13 repelling beads joined by 20 springs

Classical beads a to m move in a plane. Each of the springs ab, af, al, bc, bm, cd, cj, de, di, ef, em, fg, gh, gl, hi, hm, ij, jk, kl, km has the energy r²/2, and each of the 78 pairs of beads adds 1/r, r being their distance. Springs can cross. Enclose the lowest energy E₀.

Bounds are rounded outwards (lower ones down, upper ones up), the best c down, and energies in other dimensions up. Unless stated otherwise, gaps come from the printed bounds.

For any w > 0, 1/r ≥ m(w) − wr²/2 with m = (3/2)w^(1/3), and equality at w = 1/r³. Giving each pair a weight w leaves Σ m(w) plus a quadratic form in the positions, with the matrix Ω = L − L(w), where L is the springs' graph Laplacian and L(w) that of the weights. So Ω ⪰ 0 proves E₀ ≥ Σ m(w).

Equal weights. The degrees are 3, 3, 3, 3, 3, 3, 3, 3, 3, 3, 3, 3, 4, and det(λ − L) = λ(λ − 1)(λ − 3)²(λ − 5)(λ² − 6λ + 7)²(λ² − 8λ + 13)². Its lowest nonzero root, 1, must cover the eigenvalue 13w of L(w), so w = 0.07692 (rounded down) and E₀ ≥ 49.75.

Paths. There are 20, 38, 16, 4 pairs at graph distances D = 1, 2, 3, 4. Try w = c/D³. By Cauchy–Schwarz a pair's r² is at most D times the sum of r² along a shortest path, so it loads each spring there by c/D², shared equally among such paths. The loads, divided by c, are
bm em hm km: 1 + 5/4 + (4/3)/9 + (2/7)/16 = 2.416
ab bc de ef gh hi jk kl: 1 + 4/4 + 3/9 + 1/16 = 2.3958
af al cd cj di fg gl ij: 1 + 3/4 + (7/3)/9 + (6/7)/16 = 2.0628
Loads up to 1 keep Ω ⪰ 0, so c ≈ 0.4139. The unrounded c gives m ≈ 1.1179, 0.5589, 0.3726, 0.2795 and E₀ ≥ 50.67. Testing Ω directly allows c = 0.543, for 55.47.

Free weights. E is convex in the Gram matrix of the beads, so its minimum in 12 dimensions is easy to find, and its unrounded distances give the best w, here rounded down.
pairs | D | r | w | m | r in 2D
ab bc de ef gh hi jk kl | 1 | 1.481 | 0.307 | 1.0119 | 1.58–1.72
af al cd cj di fg gl ij | 1 | 1.343 | 0.412 | 1.1162 | 0.96–1.62
bm em hm km | 1 | 1.353 | 0.404 | 1.1089 | 0.88–1.57
ac df gi jl | 2 | 2.841 | 0.0435 | 0.5275 | 3.20–3.21
ae ak bd bf bj bl ce ck dh eg ei fh gk hj hl ik | 2 | 2.169 | 0.098 | 0.6916 | 1.06–2.74
ag ci dj fl | 2 | 1.900 | 0.145 | 0.7880 | 1.14–2.37
am cm dm fm gm im jm lm | 2 | 1.776 | 0.178 | 0.8438 | 1.23–2.10
be bk eh hk | 2 | 1.868 | 0.153 | 0.8023 | 1.11–2.29
bh ek | 2 | 2.642 | 0.0542 | 0.5677 | 1.76–3.14
ad aj cf cl dg fi gj il | 3 | 3.143 | 0.0322 | 0.4772 | 2.73–3.89
ah bg bi ch dk ej el fk | 3 | 2.686 | 0.0516 | 0.5584 | 1.30–3.36
ai cg dl fj | 4 | 3.418 | 0.025 | 0.4386 | 2.46–4.20
Ω has the diagonal 1.166, 1.127, 1.166, 1.166, 1.127, 1.166, 1.166, 1.127, 1.166, 1.166, 1.127, 1.166, 0.96, and exact elimination finds only the positive pivots 1.17, 0.715, 0.541, 0.720, 0.590, 0.273, 0.579, 0.291, 0.02, 0.009, 0.02, 0.003. So E₀ ≥ 58.92. Weights of 14 digits (0.02 s) give 58.95, and with the best of 150 descents in 2D,
58.95 ≤ E₀ ≤ 63.15.

Relative to the upper bound, the gap is 21% with equal weights, 20% with paths, 12% with the best c and 6.7% with free weights. The relaxed optimum spans 4 dimensions (numerically), with Σx² = 16.1, 7.10, 7.10, 0.264 along its principal axes. The trial has Σx² = 22.0, 12.0. Of the gap, from unrounded values, 1.9% is the quadratic form Ω, and the tangents lose 98.1%, led by the rows of ae (23.8%), ah (14.0%) and af (11.2%). The best energies found in 1D (85.57) and in 3D (58.97) obey the same bound.